A particle in a polyomino of 17 squares

· A B C D E
F G H I · J
K L M N · ·
O P Q · · ·

A to Q are unit squares. Bound the lowest eigenvalue λ of the continuum −∇² in the lettered region, with ψ = 0 on its walls. Where is the coarse lower bound's slack?

Bounds are rounded outwards (lower ones down, upper ones up). Gaps come from the printed bounds.

Enlarging the region lowers λ, so the enclosing 6×4 box gives λ ≥ π²(1/36 + 1/16) ≥ 0.8910. Rounding it into a disc of the same area 17 also lowers it (Faber–Krahn), so λ ≥ 2.4048²π/17 ≥ 1.068. Along a wall-to-wall chord of length ℓ, the kinetic energy is at least π²/ℓ² per unit probability. Summed over the axis-parallel chords through a point, 1/ℓ² is 1/25 + 1/16 = 41/400 in A and B; 1/16 + 1/16 = 1/8 in G, H, L and M; 1/25 + 1/9 = 34/225 in C; 1/16 + 1/9 = 25/144 in F, I, K, N, P and Q; 1/9 + 1/9 = 2/9 in O; 1/25 + 1/4 = 29/100 in E; and no less in D and J. So λ ≥ 41π²/400 ≥ 1.011.

The inscribed 3×3 rectangle ABCGHILMN gives λ ≤ 2π²/9 ≤ 2.194. A better trial state mixes the normalized ground states of four rectangles, each extended by zero: u₁ on ABCGHILMN (3×3, level 2.194), u₂ on FGHKLMOPQ (3×3, level 2.194), u₃ on ABGHLMPQ (2×4, level 3.085) and u₄ on FGHIKLMN (4×2, level 3.085). Where they overlap, (∫uᵢuⱼ, ∫∇uᵢ·∇uⱼ) is (0.370, 0.0771) for u₁u₂; (0.723, 1.23) for u₁u₃, u₁u₄, u₂u₃ and u₂u₄; (0.720, 0.889) for u₃u₄. These are rounded to the safe side, and ψ = 10u₁ + 10u₂ − u₃ − u₄ has ∫ψ² ≥ 219.6 and ∫|∇ψ|² ≤ 363.768, so λ ≤ 1.657.

Hersch's method gives each shared edge its own number p, and adds p∫ψ² over that edge to the energy on one side and −p∫ψ² on the other, which changes nothing in total. Each square then separates into intervals with these Robin coefficients at their ends (∞ at walls), and λ is at least the lowest square's level. The table gives each interval's two coefficients and its ground state, with rounded constants and coordinates measured within the square, and adds up the exact levels, each rounded down.

square | x ends: ground state | y ends: ground state | level ≥
A | (∞, −0.2): sin(1.43x) | (−1.2, ∞): sinh(0.790(1−y)) | 2.050 − 0.625 = 1.425
B | (0.2, 0.68): cos(0.881x − 0.22) | (−0.77, ∞): sin(0.812(1−y)) | 0.775 + 0.659 = 1.434
C | (−0.68, 2.9): sin(0.377(1−x) + 0.13) | (−0.53, ∞): sin(1.13(1−y)) | 0.141 + 1.284 = 1.425
D | (−2.9, 2.19): cosh(2.90(1−x) + 0.98) | (∞, ∞): sin(πy) | −8.425 + 9.869 = 1.444
E | (−2.19, ∞): sinh(2.13(1−x)) | (2.92, ∞): sin(2.44(1−y)) | −4.533 + 5.975 = 1.442
F | (∞, −1.21): sinh(0.811x) | (−0.18, ∞): sin(1.45(1−y)) | −0.658 + 2.093 = 1.435
G | (1.21, −0.1): cos(0.844x − 0.96) | (−0.09, 1.2): cos(0.849y + 0.11) | 0.712 + 0.721 = 1.433
H | (0.1, 0.72): cos(0.833x − 0.12) | (0.11, 0.77): cos(0.859y − 0.13) | 0.693 + 0.737 = 1.430
I | (−0.72, ∞): sin(0.891(1−x)) | (0.19, 0.53): cos(0.810y − 0.23) | 0.794 + 0.655 = 1.449
J | (∞, ∞): sin(πx) | (∞, −2.92): sinh(2.90y) | 9.869 − 8.425 = 1.444
K | (∞, −0.78): sin(0.795x) | (0.75, 0.18): cos(0.896y − 0.70) | 0.631 + 0.801 = 1.432
L | (0.78, 0.08): cos(0.842x − 0.75) | (0.78, 0.09): cos(0.849y − 0.74) | 0.708 + 0.720 = 1.428
M | (−0.08, 1.2): cos(0.857x + 0.093) | (1.21, −0.11): cos(0.836y − 0.97) | 0.735 + 0.698 = 1.433
N | (−1.2, ∞): sinh(0.790(1−x)) | (∞, −0.19): sin(1.44y) | −0.625 + 2.072 = 1.447
O | (∞, −0.75): sin(0.845x) | (∞, −0.75): sin(0.845y) | 0.713 + 0.713 = 1.426
P | (0.75, 0.18): cos(0.896x − 0.70) | (∞, −0.78): sin(0.795y) | 0.801 + 0.631 = 1.432
Q | (−0.18, ∞): sin(1.45(1−x)) | (∞, −1.21): sinh(0.811y) | 2.093 − 0.658 = 1.435

Hence λ ≥ 1.425, set by A and C. Subdividing tightens this. Each row below uses the optimal p on its grid for the lower bound, and Rayleigh–Ritz with piecewise biquadratic functions for the upper one. Graded parts grow as 1:3:5:… from both ends.

parts per side | numbers p | functions | lower | upper | gap/upper | time
1 | 23 | 47 | 1.433 | 1.515 | 5.4% | 7 ms
2 equal | 114 | 229 | 1.464 | 1.507 | 2.9% | 20 ms
4 equal | 500 | 1001 | 1.483 | 1.504 | 1.4% | 50 ms
8 equal | 2088 | 4177 | 1.4932 | 1.5018 | 0.57% | 0.2 s
8 graded | 2088 | 4177 | 1.4964 | 1.5011 | 0.31% | 0.2 s
16 graded | 8528 | 17057 | 1.4995 | 1.5009 | 0.093% | 1.0 s

The certificate's 1.425 closes 82% of the gap between Faber–Krahn's 1.068 and the upper bound 1.5009.

With undivided squares, the best p makes all 17 levels equal, and their Lagrange multipliers act as probabilities. On the best trial state the 17 inequalities have a total slack of 1.5009 − 1.433 ≈ 0.068. The shares, uncertified, are:

square | multiplier | trial probability | slack
H | 19.5% | 19.9% | 2.1%
L | 19.0% | 19.5% | 1.7%
M | 15.9% | 15.9% | 34.7%
G | 15.8% | 15.9% | 34.6%
I | 4.8% | 4.6% | 0.9%
B | 4.6% | 4.5% | 0.3%
P, K (each) | 4.4% | 4.3% | 0.3%
A, N (each) | 2.3% | 2.2% | 5.0%
Q, F (each) | 2.2% | 2.1% | 5.0%
C | 1.5% | 1.3% | 4.5%
O | 1.1% | 1.1% | <0.1%
D | <0.1% | <0.1% | 0.6%
the other two together | <0.1% | <0.1% | <0.1%
sum as rounded | 100.0% | 99.9% | 100.0%